A moment bootstrap for the depleted Kondo model on the two-leg ladder at n = 1

Spin-½ electrons move on an infinite one-dimensional lattice with sites A, B, C and D in each cell. Each site i of kind B or C also has a localized spin ½, labelled i′. Each cell's bonds, with the far end's cell offset in brackets, are of two types:
  α (legs): A–C, B–D, C–A(1), D–B(1), with t = 1
  β (rungs): A–B, C–D, with t = 0.7
Each site has three bonds.

  H = −Σ_bonds t T_ij + Σ_sites J_K S_i·S_i′,

with T_ij = Σ_σ (c†_iσ c_jσ + h.c.), q_i = n_i − 1 and S_i the spin at i. Here J_K = 0 on A and D; J_K = 6 on B and C. There is n = 1 electron per site, and e is the ground-state energy per site. Which families of operators raise the lower bound on e most?

Bounds on e are rounded outwards (lower ones down, upper ones up). Gaps and percentages come from the rounded bounds.

For any operators O_a, the matrix ⟨O_a† O_b⟩ is positive semidefinite. The expectation values (moments) of a ground state averaged over the symmetries of H, particle–hole included, obey this. So the least energy of all symmetric moments that do, and that have the given density, is a lower bound, which a sum of squares certifies. Sites are named by position, so B1 is site B of cell 1. The equations of motion
  [c↑(A1), H] = −[c↑(C0) + c↑(C1)] − 0.7 c↑(B1),
  [c↑(B1), H] = −[c↑(D0) + c↑(D1)] − 0.7 c↑(A1) + 3(S(B1′)·σ c(B1))↑
suggest which O to try, with σ the Pauli matrices.

Positive density matrices on single bonds, kept throughout, give e ≥ −3.23107. At that optimum the amplitudes g = ⟨c†_i↑ c_j↑⟩ around the unprimed orbital of site A have Σg² = 3 × 0.3695² ≈ 0.410, above Pauli's limit ⟨n↑⟩(1 − ⟨n↑⟩) = 0.500 × 0.500 ≈ 0.250. Operators are taken from windows: those of radius 0 to 4, counted in bonds, around the sites A0 C0 hold 2, 6, 10, 14 and 18 sites. Taking as O every c_i and c†_i in the largest window gives −3.09118. That optimum has Σg² = 3 × 0.237² ≈ 0.169. The orbital is empty, spin up, spin down or doubly occupied with probabilities 0.0778, 0.4222, 0.4222 and 0.0778, for which Cauchy–Schwarz allows 0.4222(√0.0778 + √0.0778)² ≈ 0.131, so no state has these moments. Adding b_iσ = (2n_i,−σ − 1)c_iσ and S_i′ c_i gives −2.59715. With windows of radius 0, 1, 2, 3 and 4 this bound is −3.23107, −2.61265, −2.59800, −2.59720 and −2.59715.

Upper bounds come from trial states. Uncorrelated sites, filled at random so as to minimize just the on-site terms, have energy −2.25. A Fermi sea among frozen local spins (a net spin of 0.24 per site) gives e ≤ −1.61031. Matrix-product states of bond dimension 16, 40 and 100 give e ≤ −2.54406, −2.54670 and −2.54676, the last with Sᶻ = 1 per cell. A gap is the distance from a lower bound to −2.54676, relative to the energy −2.25 + 2.54676 = 0.29676 gained over the uncorrelated sites.

Each round now tries every remaining family and keeps the best. One-site operators fill the window of radius 2, and the others that of radius 1, which has 6 bonds. Here a pair i, j is a bond; a triple i, j, k is any three connected sites; l is two bonds from i. Adjoints and all spin components are included, and an index may be primed. The 3-site ρ is the density matrix of the sites A0 C0 A1, B0 D0 B1, A0 B0 C0 and A0 B0 D0. A ground state also has ⟨[H, O]⟩ = 0, which is tried for number-conserving O of low degree whose equation needs no new moments. Each entry is the rise of the rounded lower bound, in percent of the distance 0.05039 from −2.59715 to the upper bound, and 0 stands for anything under 0.05.
family | new moments at first | round 1 | round 2 | round 3 | round 4 | round 5
{n_i, n_i², S_i S_i′, S_i, c†_i c_j} | 138 | 0 | 0.4 | 0 | 0.6 | 0.2
{c_i c_i, c_i c_j} | 32 | 0 | 0 | 0 | 0.1 | 0
q_i c_j | 93 | 0 | 1.6 | 0.4 | kept | kept
S_i c_j | 210 | 73.1 | kept | kept | kept | kept
c†_i c_j c_j | 91 | 0 | 0.4 | 0.1 | 4.1 | kept
S_i S_j | 79 | 0 | 0 | 0 | 0 | 0
q_i q_j | 13 | 0 | 0 | 0 | 0 | 0
c_i c_j c_k | 95 | 0 | 0 | 0 | 0.1 | 0
S_i S_l | 141 | 0 | 0.1 | 0 | 0.1 | 0
3-site ρ | 522 | 0 | 0.8 | 0.3 | 0.4 | 0.3
⟨[H, O]⟩ = 0 | 0 | no equations | 3.3 | kept | kept | kept
Once q_i c_j is in, the gain from c†_i c_j c_j grows from 0.1% to 4.1%. Once S_i c_j is in, the gain from ⟨[H, O]⟩ = 0 grows from 0% to 3.3%. Most of what q_i c_j offered in round 2 is also supplied by ⟨[H, O]⟩ = 0.

In the ladder each row adds to those above it. The last columns are some uncertified means at one optimum. Sums and limits use their unrounded values.
added | moments | largest matrix | seconds for this solve alone | lower bound | gap | S_i·S_i′ on B and C | T_ij on α | T_ij on β | Σg² | its Cauchy–Schwarz limit
bonds only | 25 | 5 | <0.1 | −3.23107 | 231% | −0.412 | 1.478 | 1.478 | 0.410 | 0.213
c_i | 33 | 18 | <0.1 | −3.09118 | 183% | −0.603 | 0.950 | 0.950 | 0.169 | 0.131
{b_i, S_i′ c_i} | 73 | 45 | <0.1 | −2.59715 | 17% | −0.647 | 0.535 | 0.345 | 0.043 | 0.250
S_i c_j | 283 | 63 | 0.1 | −2.56033 | 4.6% | −0.630 | 0.541 | 0.373 | 0.045 | 0.234
⟨[H, O]⟩ = 0 | 283 | 63 | 0.1 | −2.55868 | 4.0% | −0.641 | 0.515 | 0.346 | 0.041 | 0.250
q_i c_j | 409 | 75 | 0.2 | −2.55847 | 3.9% | −0.640 | 0.517 | 0.346 | 0.041 | 0.248
c†_i c_j c_j | 555 | 87 | 0.4 | −2.55638 | 3.2% | −0.642 | 0.509 | 0.344 | 0.040 | 0.244
3-site ρ | 975 | 87 | 2 | −2.55622 | 3.2% | −0.642 | 0.510 | 0.344 | 0.040 | 0.249
all the others at once | 1692 | 87 | 5 | −2.55621 | 3.2% | −0.642 | 0.510 | 0.344 | 0.040 | 0.249

From the bound −2.55622 after round 5, leaving out {b_i, S_i′ c_i} costs 0.06845; S_i c_j costs 0.02310; c_i costs 0.00636; q_i c_j costs 0.00215; c†_i c_j c_j costs 0.00203; ⟨[H, O]⟩ = 0 costs 0.00058; 3-site ρ costs 0.00016.

The gap 0.00945 of the best bound splits among the terms of H by the difference of their uncertified means:
term | coefficient per site | mean in the bound | in the best trial state | part of the gap
S_i·S_i′ on B and C | 3 | −0.64176 | −0.64561 | −0.01155
T_ij on α bonds | −1 | 0.51035 | 0.49719 | 0.01316
T_ij on β bonds | −0.35 | 0.34447 | 0.32215 | 0.00781
These approximate parts add up to 0.00942.

Result: −2.55621 ≤ e ≤ −2.54676, a gap of 3.2%.